Bounds on the charge gap of an open sawtooth chain of 4 triangles in the Hubbard model

The nine sites have one orbital each, and the 12 bonds are 1–2–3–4–5, 1–6, 2–6, 2–7, 3–7, 3–8, 4–8, 4–9 and 5–9. The Hamiltonian is H = −t Σ hᵢⱼ + U Σ nᵢ↑nᵢ↓, where hᵢⱼ = Σσ (c†ᵢσ cⱼσ + h.c.) hops along a bond. Here t = −1 and U = 6, so energies are in units of |t|.

E(N) is the lowest energy of this finite lattice model with N electrons and any spin. We bound Δ = E(10) + E(8) − 2E(9).

Bounds are rounded outwards (lower ones down, upper ones up). Differences and percentages come from the printed numbers.

The one-electron levels are −1.821, −1.481, −1.286, −1 (twice), 0.311, 1.159, 2.170 and 2.947, so nine free electrons leave an open shell, with three in the two orbitals at −1.

energy | N = 8 | N = 9 | N = 10 | second difference
free electrons | −11.176 | −12.176 | −13.176 | 0.000
least interaction energy | 0 | 0 | 6 | 6
best determinant found (upper bounds) | −4.375 | −2.710 | 1.058 | 2.103
Lanczos vector (upper bounds) | −5.517 | −3.804 | −0.832 | 1.259

The Lanczos vectors have spins 0, 1/2 and 0. To prove Δ > 0, lower bounds on E(8) and E(10) must add up to more than 2×(−3.804) = −7.608. For each N we minimize ⟨H⟩ over moments for which ⟨A†B⟩ is a positive semidefinite matrix and ⟨A†(Σnᵢ − N)⟩ = 0, averaging over the eight permutations of the sites that preserve H, and verify the dual solution in interval arithmetic. For N = 9 every multiplet has a member with total Sᶻ = ½, so that is fixed too. Rung 0 draws A and B from 1, cᵢσ, nᵢ, nᵢ↑nᵢ↓, cᵢ↑cᵢ↓ and the spins Sᵢ, and each later rung adds a family, all together with adjoints, spin-rotated images and i ↔ j.

rung | added | most moments | seconds | E(8) ≥ | E(9) ≥ | E(10) ≥ | Δ ≥ | Δ ≤
0 | – | 169 | 0.1 | −10.965 | −11.965 | −7.132 | −10.489 | 17.581
1 | nᵢ↓cᵢ↑ on the 9 sites | 239 | 0.2 | −7.463 | −5.636 | −1.690 | −1.545 | 4.923
2 | Sᶻᵢcⱼ↑ + S⁻ᵢcⱼ↓ on the 12 bonds | 587 | 0.5 | −6.134 | −4.401 | −1.111 | 0.363 | 2.453
3 | Sᶻᵢcₖ↑ + S⁻ᵢcₖ↓ on the 12 pairs i, k two bonds apart | 1145 | 1.6 | −6.063 | −4.259 | −1.033 | 0.512 | 2.169
4 | nᵢcⱼ↑ on the 12 bonds | 1798 | 5.7 | −5.958 | −4.197 | −0.973 | 0.677 | 2.045
5 | S⁺ᵢcⱼ↓ on the 12 bonds | 2566 | 16 | −5.945 | −4.155 | −0.972 | 0.691 | 1.961
6 | c†c and cc on all 36 pairs (the D, Q and G conditions) | 3283 | 26 | −5.934 | −4.149 | −0.962 | 0.712 | 1.949
7 | Sᶻᵢ(nⱼ↓ − ½)cⱼ↑ + S⁻ᵢ(nⱼ↑ − ½)cⱼ↓ on the 12 bonds | 4365 | 59 | −5.762 | −4.017 | −0.872 | 0.974 | 1.685

Rung 2 is the first to prove Δ > 0. By the last, nine electrons are favoured over both 8 and 10 for every chemical potential between −3.804 + 5.762 = 1.958 and −0.872 + 3.804 = 2.932. Rung 4 shows that the determinants' 2.103 is too high. The last brackets on the three energies are 0.245, 0.213 and 0.040 wide, which makes that on Δ 0.711 wide, or 56% of the trial states' |Δ|.

Rung 5 gives these bounds when it is told less about the sector.

rung 5 with | E(8) ≥ | E(9) ≥ | E(10) ≥ | Δ ≥ | Δ ≤
no condition on Sᶻ | −5.945 | −4.208 | −0.972 | 0.691 | 2.067
only ⟨Σnᵢ⟩ = N | −5.945 | −4.208 | −0.973 | 0.690 | 2.067

These are some of the last rung's uncertified moments, with the symmetry-averaged trial states' in brackets.

moment | N = 8 | N = 9 | N = 10
⟨n₁⟩ | 0.896 (0.884) | 0.999 (0.993) | 1.084 (1.081)
⟨n₂⟩ | 0.897 (0.916) | 1.007 (1.010) | 1.154 (1.155)
⟨n₃⟩ | 0.886 (0.900) | 1.005 (1.005) | 1.180 (1.185)
⟨n₇⟩ | 0.869 (0.867) | 0.993 (1.002) | 1.088 (1.091)
Σ⟨nᵢ↑nᵢ↓⟩ | 0.363 (0.389) | 0.601 (0.586) | 1.492 (1.493)

Around other electron numbers, rung 5 gives:

N | E(N) ≥ | E(N) ≤ | Δ ≥ | trial Δ | Δ ≤
5 | −6.590 | −6.587 | – | – | –
6 | −6.944 | −6.776 | 0.229 | 0.447 | 0.783
7 | −6.733 | −6.518 | 0.147 | 0.743 | 1.173
8 | −5.945 | −5.517 | 0.146 | 0.712 | 1.568
9 | −4.155 | −3.804 | 0.691 | 1.259 | 1.961
10 | −0.972 | −0.832 | 1.093 | 1.506 | 1.786
11 | 3.584 | 3.646 | 0.641 | 0.838 | 0.962
12 | 8.905 | 8.962 | 0.634 | 0.750 | 0.864
13 | 14.974 | 15.028 | – | – | –